A donor with mass ratio 0.25, m = 1: a moment bootstrap for the energy, and which identities to add

An electron moves at distance r from a charge 1 fixed at the origin, and at distance ρ from the z axis. Its mass is 0.25 along z and 1 across, so throughout, the z terms of ∇² and of products of gradients are divided by 0.25. E is the lowest level with angular momentum 1 about the z axis. In the crystal's effective atomic units
  H = −∇²/2 + V, with V = −1/r.
A large variational calculation gives E ≈ −0.0893323 (computed), and the continuum for this symmetry starts at 0. The task is to prove a lower bound without a basis set.

The configurations are 0 ≤ ρ ≤ r. The lowest state is unique and has no nodes beyond those that its symmetry forces, so it is χ times a function of r and ρ, where χ = x + iy. As ∇²χ = 0, ∇²(χf) = χΔf, where Δf = ∇²f + 2∇χ·∇f/χ. Then
  |∇r|² = 4 − 3ρ²/r², |∇ρ|² = 1, ∇r·∇ρ = ρ/r, Δr = 4/r + 3ρ²/r³, Δρ = 3/ρ.

Let ψ be the lowest state, ⟨X⟩ the mean of X with weight |ψ|², and g = ∇ ln(ψ/χ). For any function f, ⟨f(H − E)⟩ = 0, which after integrating by parts reads
  ⟨f|g|²/2 + f(V − E) − Δf/4⟩ = 0.
For any vector field Y, integrating by parts gives
  ⟨Y·g + div Y/2⟩ = 0,
where div includes the weight |χ|², so that div(h∇v) = ∇h·∇v + hΔv. Here Y and ∇f must stay bounded near the charges, have no jumps, and grow at most like a power, so that no boundary term is left. The bootstrap keeps a few of these identities, forgets that they come from a wave function, and allows any probability distribution of the configuration and of g that satisfies them. The bound is the lowest energy of any allowed distribution. An identity that this distribution already satisfies can't improve it alone. One that it violates may not either, if other distributions tie with it. To prove a bound, add the identities with multipliers, so that f and Y become sums, and κ multiplies the virial theorem, ⟨|g|²/2 − V′/2⟩ = 0, where V′ is the derivative of V with respect to a dilation, which multiplies each term by its degree in length. Completing the square in g gives
  ⟨f(V − E) − κV′/2 − Δf/4 + div Y/2 − |Y|²/(2(f + κ))⟩ ≤ 0, provided that f ≥ 0 and f + κ ≥ 0.
So if the function in these brackets is nowhere negative with E₀ in place of E, then (E − E₀)⟨f⟩ ≥ 0, and E ≥ E₀. “Proved” means that this was verified rigorously for all configurations by Bernstein subdivision. Proved bounds are rounded down, and the gaps and their percentages come from the bounds and E as printed. Limits are for ε → 0⁺, and a vanishing probability can still add to a mean that is large there. The distributions are rounded, so they meet even the kept identities only to within about 3% of their terms.

Each round scans a list of 17 simple identities for single additions, taking each f with its matching Y. It also looks for groups, by adding all the identities up to some degree and, if they gain, dropping the least useful in turn. It sets aside additions that gain too little, are numerically doubtful, or would bring more than 6 new identities or 17 in all. Of the rest it keeps the one with the largest estimate of ln(old gap/new gap)/(n + 1), even if another has a better bound. Here n is the number of identities added, and the gap is to the computed E. Any other additions shown are picked afterwards, and only if their bounds are worse and don't nearly tie. The tests on the distributions also come afterwards, and play no part in the choice.

Start with (1) and (2):
  (1) f = 1: ⟨|g|²⟩/2 − ⟨1/r⟩ − E = 0.
  (2) Y = ∇r: ⟨∇r·g⟩ + 2⟨1/r⟩ + 3⟨ρ²/r³⟩/2 = 0.
With f = 1 and Y = 0.5∇r, E ≥ −0.5 is proved, which leaves a gap of 0.41 to the computed E.
The allowed distribution with the lowest energy is about this one (computed), which no wave function has:
  probability 1 at r = 5, ρ = 0 (along the axis), with g = −0.5∇r
  probability 0.8ε at r = ε, ρ = 0 (at the origin, along the axis), with g = −0.5∇r

Round 1. Some of the candidate identities, tested on this distribution with E = −0.5:
  (3) f = r: ⟨r|g|²⟩/2 − ⟨1/r⟩ − 3⟨ρ²/r³⟩/4 − 1 − E⟨r⟩ = 0.
    Here the left side is 2.50 − 1.00 + 0 − 1.00 + 2.50 ≈ 3.00.
  (4) Y = r∇r: ⟨r∇r·g⟩ + 4 = 0.
    Here the left side is −10.0 + 4.0 ≈ −6.0.
  (5) The virial theorem, from ⟨[H, G]⟩ = 0 for the generator G of dilations: ⟨|g|²⟩/2 − ⟨1/r⟩/2 = 0.
    Here the left side is 0.500 − 0.500 ≈ 0.000.
  (6) Y = ρ∇ρ: ⟨ρ∇ρ·g⟩ + 2 = 0.
    Here the left side is 0 + 2.00 ≈ 2.00.
Adding identities to those kept so far would give (computed):
  (3) and (4): no gain (meaning under about 1% of what is left to gain)
  (5): no gain
  (3) and (6): E ≥ −0.32
Keep (3) and (6). Leaving one of them out would give, for example (computed):
  (3) alone: no gain
With f = 1 + r and Y = 1.3∇r + 0.799ρ∇ρ, E ≥ −0.33 is proved, which leaves a gap of 0.24.
The allowed distribution with the lowest energy is about this one (computed), which no wave function has:
  probability 1 at r = 0.62, ρ = 0 (along the axis), with g = −0.802∇r
  probability 2.5ε at r = 1/ε, ρ = 1/ε (far away, perpendicular to the axis), with g = −0.799∇ρ

Round 2. Some of the candidate identities, tested on this distribution with E = −0.33:
  (7) f = ρ²: ⟨ρ²|g|²⟩/2 − 2 − ⟨ρ²/r⟩ − E⟨ρ²⟩ = 0.
    Here the left side tends to +∞.
  (8) Y = ρ²∇r: ⟨ρ²∇r·g⟩ + 3⟨ρ²/r⟩ + 3⟨ρ⁴/r³⟩/2 = 0.
    Here the left side tends to −∞.
Adding identities to those kept so far would give (computed):
  (7) and (8): E ≥ −0.139
Keep (7) and (8). Leaving one of them out would give, for example (computed):
  (7) alone: E ≥ −0.145
With f = 1 + 0.5r + 0.24ρ² and Y = (0.83 + 0.06ρ²)∇r + 0.8ρ∇ρ, E ≥ −0.14 is proved, which leaves a gap of 0.051.
The allowed distribution with the lowest energy is about this one (computed), which no wave function has:
  probability 0.83 at r = 4.6, ρ = 3.7 (at 54° to the axis), with g = −0.251∇r − 0.449∇ρ
  probability 0.17 at r = 0.55, ρ = 0 (along the axis), with g = −0.651∇r

Round 3. Some of the candidate identities, tested on this distribution with E = −0.14:
  (4) as above.
    Here the left side is −3.60 + 4.00 ≈ 0.40.
Adding identities to those kept so far would give (computed):
  (4): E ≥ −0.127
Keep (4). With f = 1 + 0.8r + 0.2ρ² and Y = (0.95 + 0.2r + 0.02ρ²)∇r + 0.8ρ∇ρ, E ≥ −0.129 is proved, which leaves a gap of 0.040.
One more round was tried, but did not end in a better proved bound.

With 7 identities, the gap is 9.7% of the first one, and 44% of the binding energy.